Consistent marginals for the spin-1 Ising chain with a field along z

Each site n ∈ ℤ has a spin Sₙ of length 1 (ħ = 1), and

H = Σₙ [−SˣₙSˣₙ₊₁ − 1.5 Sᶻₙ].

Bound the ground-state energy per site, e, by requiring a cluster's density matrix to look translation invariant.

Gaps and percentages come from the printed, rounded numbers, unless stated otherwise.

On S₁S₂S₃, sharing each term equally among its copies gives

K = −(1/2) (Sˣ₁Sˣ₂ + Sˣ₂Sˣ₃ + Sᶻ₁ + Sᶻ₂ + Sᶻ₃),

whose translates add up to H. The sectors of K begin at −1.6619 for even parity of the number of steps down from all spins up and −1.517 for odd. So e ≥ −1.6619 (bounds are verified and rounded outwards). Averaged over translations, the true state has the same reduced density matrix (marginal) on S₁S₂ and S₂S₃, and minimizing ⟨K⟩ under that condition raises the bound to −1.6394. To see what matters, each row below requires one more operator to have the same mean on all its copies in the cluster. Each was picked for its gain and simplicity, from up to 13 tried at that step.

operator | copies' means in the previous optimal density matrix | e ≥ | part of the full gain so far
Sᶻₙ | 0.88, 0.79, 0.88 | −1.6420 | 88%
(Sˣₙ)² | 0.676, 0.642, 0.676 | −1.6395 | 99.6%

The multipliers of these conditions add terms that cancel between translates. Rounded, they give the certificate

K′ = −0.5 Sˣ₁Sˣ₂ − 0.5 Sˣ₂Sˣ₃ − 0.2 Sᶻ₁ − 1.1 Sᶻ₂ − 0.2 Sᶻ₃ + 0.1 (Sˣ₁)² − 0.2 (Sˣ₂)² + 0.1 (Sˣ₃)².

The sectors of K′ begin at −1.6402 for even parity and −1.558 for odd. So e ≥ −1.6402. The last row's −1.6395 uses the multipliers before rounding, and the full −1.6394 uses all the conditions, in separate certificates.

On S₁…S₄, equal shares give −1.6487, and equal marginals on S₁S₂S₃ and S₂S₃S₄ give −1.6237.

operator | copies' means in the previous optimal density matrix | e ≥ | part of the full gain so far | lost if only this row is dropped (from unrounded values)
Sᶻₙ | 0.90, 0.80, 0.80, 0.90 | −1.6306 | 72% | 6%
(Sᶻₙ)²(Sᶻₙ₊₁)² | 0.837, 0.793, 0.837 | −1.6244 | 97% | under 0.1%
SˣₙSˣₙ₊₁ | 0.350, 0.344, 0.350 | −1.6242 | 98% | 3%
(Sˣₙ)² | 0.656, 0.647, 0.647, 0.656 | −1.6237 | 100% | 2%

Rounded, the multipliers of these conditions give

K″ = −0.28 Sˣ₁Sˣ₂ − 0.52 Sˣ₂Sˣ₃ − 0.2 Sˣ₃Sˣ₄ − 0.1 Sᶻ₁ − 0.74 Sᶻ₂ − 0.64 Sᶻ₃ − 0.02 Sᶻ₄ + 0.02 (Sᶻ₂)²(Sᶻ₃)² − 0.02 (Sᶻ₃)²(Sᶻ₄)² + 0.04 (Sˣ₁)² − 0.06 (Sˣ₂)² − 0.04 (Sˣ₃)² + 0.06 (Sˣ₄)².

The sectors of K″ begin at −1.6241 for even parity and −1.601 for odd. So e ≥ −1.6241. The last row's −1.6237 uses the multipliers before rounding, in a separate certificate.

Matrix-product states of bond dimension χ give e ≤ −1.605 (χ = 2), −1.6079 (χ = 4) and −1.6080 (χ = 8 to 32). The best product state found has −1.5625, so the correlation energy is about 0.0455. The table's three lower bounds impose no condition, equal means for the terms of H, and equal marginals. The gap from the third to −1.6080 is given relative to the correlation energy.

cluster | states | no condition | terms of H | marginals | gap | time
S₁S₂ | 9 | −1.691 | −1.691 | −1.691 | 182% | 0.02 s
S₁S₂S₃ | 27 | −1.6619 | −1.642 | −1.6394 | 69% | 0.03 s
S₁…S₄ | 81 | −1.6487 | −1.626 | −1.6237 | 35% | 0.06 s
S₁…S₅ | 243 | −1.641 | −1.619 | −1.6169 | 20% | 2 s

Hence −1.6169 ≤ e ≤ −1.6080. The lower bound comes from the marginals on S₁…S₅, by a separate certificate that is not printed. On S₁…S₅, operators outside H close 19% of the gap left at −1.619.

uncertified mean | optimum on 3 spins | on 5 | trial state
SˣₙSˣₙ₊₁ | 0.368 | 0.332 | 0.289
Sᶻₙ | 0.848 | 0.857 | 0.879
(Sˣₙ)² | 0.656 | 0.644 | 0.626

The optimum has entropy under 0.01 bits on S₁S₂S₃ but 0.58 on S₁S₂, a drop that no translation-invariant state can have. On S₁…S₅ the drop is 0.56 bits.

With coefficient g on O = Sᶻₙ, equal marginals within S₁…S₄ and freshly optimized trial states with χ ≤ 16 give:

g | e ≥ | e ≤ | product state | gap | ⟨O⟩ at the optimum | in the trial state
−0.375 | −1.035265 | −1.035260 | −1.035156 | 4.8% | 0.189 | 0.189
−0.75 | −1.14318 | −1.14235 | −1.14063 | 48% | 0.392 | 0.385
−1.5 | −1.6237 | −1.6080 | −1.5625 | 35% | 0.852 | 0.879
−2.25 | −2.3157 | −2.3114 | −2.2500 | 7.0% | 0.960 | 0.967
−3 | −3.0457 | −3.0439 | −3.0000 | 4.1% | 0.982 | 0.984